Ground-state conditions on ⟨X⟩ for the transverse-field Ising antiferromagnet on the square-octagon lattice with the short diagonals of its octagons, J = (1, 1, 1), h = 2

Spins 1/2 with Pauli matrices X, Y, Z sit on the infinite square-octagon lattice with the short diagonals of its octagons. Its 2D cell has four sites (A1 to A4), and A4(1,0) is A4 shifted by (1,0) cells. Each cell's 14 bonds form three symmetry classes:
class 1, J₁ = 1: A1–A2, A1–A4(1,0), A2–A3, A3–A4(1,0) (making squares)
class 2, J₂ = 1: A1–A3(0,−1), A2–A4 (making dimers)
class 3, J₃ = 1: A1–A2(1,0), A1–A2(0,−1), A1–A4, A1–A4(1,−1), A2–A3(−1,0), A2–A3(0,−1), A3–A4, A3–A4(1,1) (short diagonals, making separate nets)
H = Σ J ZᵢZⱼ − h Σ Xᵢ counts each bond once, with h = 2. Bound x, the mean of ⟨X⟩ over the sites, from both sides, for every periodic state that has the least energy per site, e.

Bounds and ranges are rounded outwards (lower ends down, upper ends up). Widths and percentages come from the printed numbers.

Let z₁, z₂, z₃ be the means of ⟨ZZ⟩ over each class and x that of ⟨X⟩ over the sites. Then e = z₁ + 0.5 z₂ + 2z₃ − 2x. A ground state is stationary, ⟨[H, O]⟩ = 0 for any local O. It is also stable, ⟨P†[H, P]⟩ ≥ 0, as no local operator P can lower its energy (Bratteli–Kishimoto–Robinson). Both conditions are linear in the state, so they survive averaging over symmetries.

Call A1 site 0 and its neighbours A2, A4(1,0), A3(0,−1), A4, A2(1,0), A2(0,−1), A4(1,−1) sites 1 to 7. Then
  [H, Z₀]/2i = 2Y₀
  [H, Y₀]/2i = −2Z₀ − X₀Z₁ − X₀Z₂ − X₀Z₃ − X₀Z₄ − X₀Z₅ − X₀Z₆ − X₀Z₇
For P = aZ₀ + ibY₀, stability reads a²(2x) + 2ab(2) + b²(2x − 2z₁ − z₂ − 4z₃) ≥ 0 for all real a and b. So x > 0 and, since |⟨ZZ⟩| ≤ 1, the determinant gives 2x² + 7x ≥ 2. That alone proves x ≥ 0.265.
Stationarity of Y₀Z₁, with equivalent strings merged, is
  −x + 2⟨Y₀Y₁⟩ − 2z₁ − ⟨X₀Z₁Z₂⟩ − ⟨X₀Z₁Z₃⟩ − ⟨X₀Z₁Z₄⟩ − ⟨X₀Z₁Z₅⟩ − ⟨X₀Z₁Z₆⟩ − ⟨X₀Z₁Z₇⟩ = 0.

Any state bounds e from above. These repeat a unit along the given cell vectors, perhaps with commuting or disjoint gates on top, so that interval arithmetic can evaluate them on the infinite lattice.
optimized unit | repeated by | e ≤
four unentangled spins | (1,0) (0,1) | −2.9 + 10⁻⁶
four spins with 14 commuting gates exp(−iθSᶻSᶻ), one a bond, in local axes | (1,0) (0,1) | −2.9053
one 16-site cluster | (2,−2) (1,1) | −2.9035
one 16-site cluster joined by four 4-site gates | (2,−2) (1,1) | −2.9048

The matrix ⟨P†Q⟩ over any list of operators is positive semidefinite in every state. A ground state averaged over symmetries keeps its energy, so entries can be equated under translations and 8 point operations, and many vanish or coincide by spin symmetries and time reversal. Optimizing over the remaining entries, or moments, is a semidefinite program, whose dual certificate is verified in interval arithmetic. The list is centred on A1, with 1 included, and reach is the sum of an operator's sites' distances from the centre, in bonds. This positivity uses X, Y, Z to reach 2 (72); H's own bond strings to reach 4 (57); other Pauli strings on bonds to reach 2 (104). Stability uses X, Y, Z to reach 1 (24); bond strings to reach 1 (63). The equations come from those short products O of two listed operators whose commutator needs no new moment. Each row minimizes and maximizes x, and also e where no trial energy is assumed.
row | constraints | moments | equations | x | width, of the possible 2 | e | seconds for x
1 | positivity, and e at most the unentangled state's | 1167 | 0 | 0.350 to 0.494 | 7.2% | ≥ −2.9110 | 3
2 | positivity, and e at most the best trial state's | 1167 | 0 | 0.371 to 0.473 | 5.1% | ≥ −2.9110 | 3
3 | positivity and stationarity, with no trial state | 1167 | 20 | −0.854 to 0.903 | 88% | −2.9107 to 3.7883 | 2
4 | row 3, and stability for P on one site | 1167 | 20 | 0.399 to 0.903 | 25% | −2.9107 to −2.0153 | 3
5 | row 3, and stability for sums of one-site operators | 1167 | 20 | 0.401 to 0.899 | 25% | −2.9107 to −2.1629 | 4
6 | row 5, with bond strings in those sums | 1447 | 65 | 0.410 to 0.894 | 24% | −2.9105 to −2.2570 | 6
7 | row 6 without stationarity | 1447 | 0 | 0.409 to 0.905 | 25% | −2.9109 to −2.2384 | 5
8 | row 6, and e at most the best trial state's | 1447 | 65 | 0.410 to 0.433 | 1.2% | ≥ −2.9105 | 7
9 | row 8 with longer lists | 3543 | 305 | 0.410 to 0.425 | 0.75% | ≥ −2.9088 | 72

Row 9 takes X, Y, Z to reach 3 (144) for positivity and X, Y, Z to reach 2 (72) for stability. The trial energy alone (row 2) leaves a window of 0.102, stability and stationarity alone (row 6) leave 0.484, and together (row 8) they leave 0.023. With no wavefunction at all, the conditions prove e ≤ −2.2570, which is weaker than even the unentangled state.

The rows' certificates aren't printed. Row 9 gives the best lower bound on e, and a trial state the best upper one. So −2.9088 ≤ e ≤ −2.9053, which is 0.0053 to 0.0088 below the unentangled state's −2.9. Diagonalizing 16 sites with periods (2,0) (0,2) gives an uncertified −2.9056.
The result is 0.410 ≤ x ≤ 0.425, from row 9. The unentangled state has 0.400, which is ruled out, and the best trial state has 0.411. Row 8 also bounds other symmetry-averaged means:
mean | proved range
z₁ | −0.834 to −0.806
z₂ | 0.797 to 0.828
z₃ | −0.834 to −0.813
ZZ on A1–A3 (2 steps apart) | 0.804 to 0.833
ZZ on A1–A1(1,0) (2 steps apart) | 0.799 to 0.833
ZZ on A1–A2(−1,0) (3 steps apart) | −0.836 to −0.797

At other fields, row 6 needs no trial state to give:
h | x | e | width of e's range, relative to its lower end
0.5 | 0.100 to 0.748 | −2.5251 to −0.7768 | 69%
1 | 0.201 to 0.813 | −2.6006 to −1.2924 | 50%
1.5 | 0.304 to 0.860 | −2.7282 to −1.7794 | 35%
2.5 | 0.519 to 0.919 | −3.1505 to −2.7336 | 13%
3 | 0.631 to 0.937 | −3.4509 to −3.2118 | 6.9%
4 | 0.845 to 0.960 | −4.2328 to −4.1757 | 1.3%